Band minimum with Rashba spin–orbit coupling, in a square lattice with plane group p4

A spin-½ particle in the infinite plane has H = p² + 0.5 p₁σy − 0.5 p₂σx + V, where p₁ and p₂ are the components of −i∇ along ∇x and across it (on the side of ∇y), and

V = −0.6 C₁ − 1.5 C₂ − 0.5 C₃ − 0.6 C₄
C₁ = cos x + cos y
C₂ = cos x cos y
C₃ = cos(2x + y) + cos(x − 2y)
C₄ = cos(2x − y) + cos(x + 2y)

Lengths are in units of a/2π and energies of (2πħ/a)²/2m, for a square of side a. Reciprocal vectors G = (h, j) have integer entries, and |G|² = h² + j². Bound its least energy E₁ over all Bloch vectors.

Bounds are rounded outwards (lower ones down, upper ones up), and squared distances are rounded up. Percentages come from the printed numbers.

Term by term, V ≥ v = −(0.6×2 + 1.5×1 + 0.5×2 + 0.6×2) = −4.9. First bound E₀, the least energy of p² + V, whose eigenfunction is positive and so fully symmetric.

function | t = p² | mean square
f₁ = 1 | 0 | 1
f₂ = cos x + cos y | 1 | 1
f₃ = cos x cos y | 2 | 1/4
f₄ = cos 2x + cos 2y | 4 | 1
f₅ = cos(2x + y) + cos(x − 2y) | 5 | 1
f₆ = cos(2x − y) + cos(x + 2y) | 5 | 1
f₇ = cos 2x cos 2y | 8 | 1/4
f₈ = cos(3x + y) + cos(x − 3y) | 10 | 1
f₉ = cos(3x − y) + cos(x + 3y) | 10 | 1

C₁f₁ = f₂
C₂f₁ = f₃
C₃f₁ = f₅
C₄f₁ = f₆
Vf₁ = −0.6 f₂ − 1.5 f₃ − 0.5 f₅ − 0.6 f₆
C₁f₂ = f₁ + 2 f₃ + (1/2) f₄
C₂f₂ = (1/2) f₂ + (1/4) f₅ + (1/4) f₆
C₃f₂ = f₃ + (1/2) f₄ + f₇ + (1/2) f₈
C₄f₂ = f₃ + (1/2) f₄ + f₇ + (1/2) f₉
Vf₂ = −0.6 f₁ − 0.75 f₂ − 2.3 f₃ − 0.85 f₄ − 0.375 f₅ − 0.375 f₆ − 1.1 f₇ − 0.25 f₈ − 0.3 f₉

Orthogonal to f₁ and f₂, p² + V ≥ t + v ≥ 2 − 4.9 = −2.9. So E = −3.585 is a lower bound if the Schur complement of p² + V − E on f₁ and f₂ is nonnegative. Each other function lowers that by at most the product of its couplings over t + v − E, which leaves [[a, b], [b, c]], with
a = 3.585 − 0.5625/0.685 − 0.61/3.685 ≥ 2.5982
c = 3.835 − 1.3225/0.685 − 0.7225/2.685 − 0.28125/3.685 − 0.3025/6.685 − 0.1525/8.685 ≥ 1.4961
|b| = |−0.6 − 0.8625/0.685 − 0.4125/3.685| ≤ 1.9711
As a > 0 and ac ≥ b², E₀ ≥ −3.585. From above, f₁ + u f₂ has energy (−1.2 u + 0.25 u²)/(1 + u²), and u = 0.81 gives E₀ ≤ −0.487. More functions give −1.5902 ≤ E₀ ≤ −1.5901.

Without V the least energy is min [p² − 0.5 |p|] = −0.0625, so E₁ ≥ −4.963. Multiplying the minimizing spinor plane wave by that eigenfunction gives E₁ ≤ E₀ − 0.0625 ≤ −1.652. Completing squares, H = (p₁ + 0.25σy)² + (p₂ − 0.25σx)² − 0.125 + V. A gauge field, even a matrix one, can't bring the kinetic energy below that of the spinor's modulus, so this diamagnetic inequality gives E₁ ≥ E₀ − 0.125 ≥ −1.7152. Or give a share s of p² to the spin terms and the rest to V, and add the two parts' least energies. These rows include the best of s = 0.1, 0.2, …, 0.9:

s | spin part ≥ | lattice part ≥ | E₁ ≥
0.2 | −0.313 | −1.874 | −2.187
0.4 | −0.157 | −2.219 | −2.376

V's symmetries, with the spin turned to match, and time reversal leave 1/4 of the zone, a triangle with corners Γ = (0, 0), M = (1/2, 1/2) and M′ = (1/2, −1/2). Keep 218 spinor waves, and use H ≥ p² − 0.5 |p| − 4.9 on the rest, with |p| ≥ |G| − max |k|, in a Schur complement at energy 0.5, to get a lower matrix. Cut the domain into cells, and let μ be the lower matrix's least eigenvalue at k, which is at most the lowest band there. For any point c, μ − |k − c|² is concave in k, so its least value at the corners bounds the whole cell. With rounded entries, eight triangles give E₁ ≥ −1.744:

corners | μ there | c | squared distance to c | least difference
Γ, (1/4, 0), (1/4, −1/4) | −1.710, −1.711, −1.712 | (0.13, −0.13) | 0.034, 0.032, 0.029 | −1.744
Γ, (1/4, 1/4), (1/4, 0) | −1.710, −1.712, −1.711 | (0.13, 0.13) | 0.034, 0.029, 0.032 | −1.744
(1/4, −1/4), (1/2, −1/4), M′ | −1.712, −1.711, −1.710 | (0.37, −0.37) | 0.029, 0.032, 0.034 | −1.744
(1/4, −1/4), (1/2, 0), (1/2, −1/4) | −1.712, −1.710, −1.711 | (0.37, −0.13) | 0.029, 0.034, 0.032 | −1.744
(1/4, 0), (1/4, 1/4), (1/2, 0) | −1.711, −1.712, −1.710 | (0.37, 0.13) | 0.032, 0.029, 0.034 | −1.744
(1/4, 0), (1/2, 0), (1/4, −1/4) | −1.711, −1.710, −1.712 | (0.37, −0.13) | 0.032, 0.034, 0.029 | −1.744
(1/4, 1/4), (1/2, 1/4), (1/2, 0) | −1.712, −1.711, −1.710 | (0.37, 0.13) | 0.029, 0.032, 0.034 | −1.744
(1/4, 1/4), M, (1/2, 1/4) | −1.712, −1.710, −1.711 | (0.37, 0.37) | 0.029, 0.034, 0.032 | −1.744

Ritz's value at (1/4, 1/4) gives E₁ ≤ −1.71117. The slack is the distance to the best upper bound, as a share of E₀ − E₁ ≈ 0.121. Now bisect the worst cell repeatedly, each half keeping its parent's bound if that is better. Here the corner values and distances aren't rounded.

method | E₁ ≥ | slack | time
diamagnetic | −1.7152 | 3.3% | –
sharing, s = 0.2 | −2.187 | 393% | –
one triangle | −1.960 | 206% | 63 ms
eight triangles | −1.742 | 25% | 0.7 s
30 triangles | −1.726 | 12% | 2.3 s
120 triangles | −1.7141 | 2.4% | 9.1 s
500 triangles | −1.71151 | 0.28% | 33 s

So −1.71151 ≤ E₁ ≤ −1.71117. At Γ the band is at least −1.7098, so the minimum isn't there. The spin terms gain between 1.93 and 1.95 times what they do without V. At other couplings:

spin–orbit terms times | E₀ − E₁ | without V | a near-best k
0.5 | [0.030, 0.032] | 0.016 | (0.13, 0)
1 | [0.120, 0.122] | 0.063 | (0.25, 0.25)
1.5 | [0.265, 0.269] | 0.141 | (0.50, 0.50)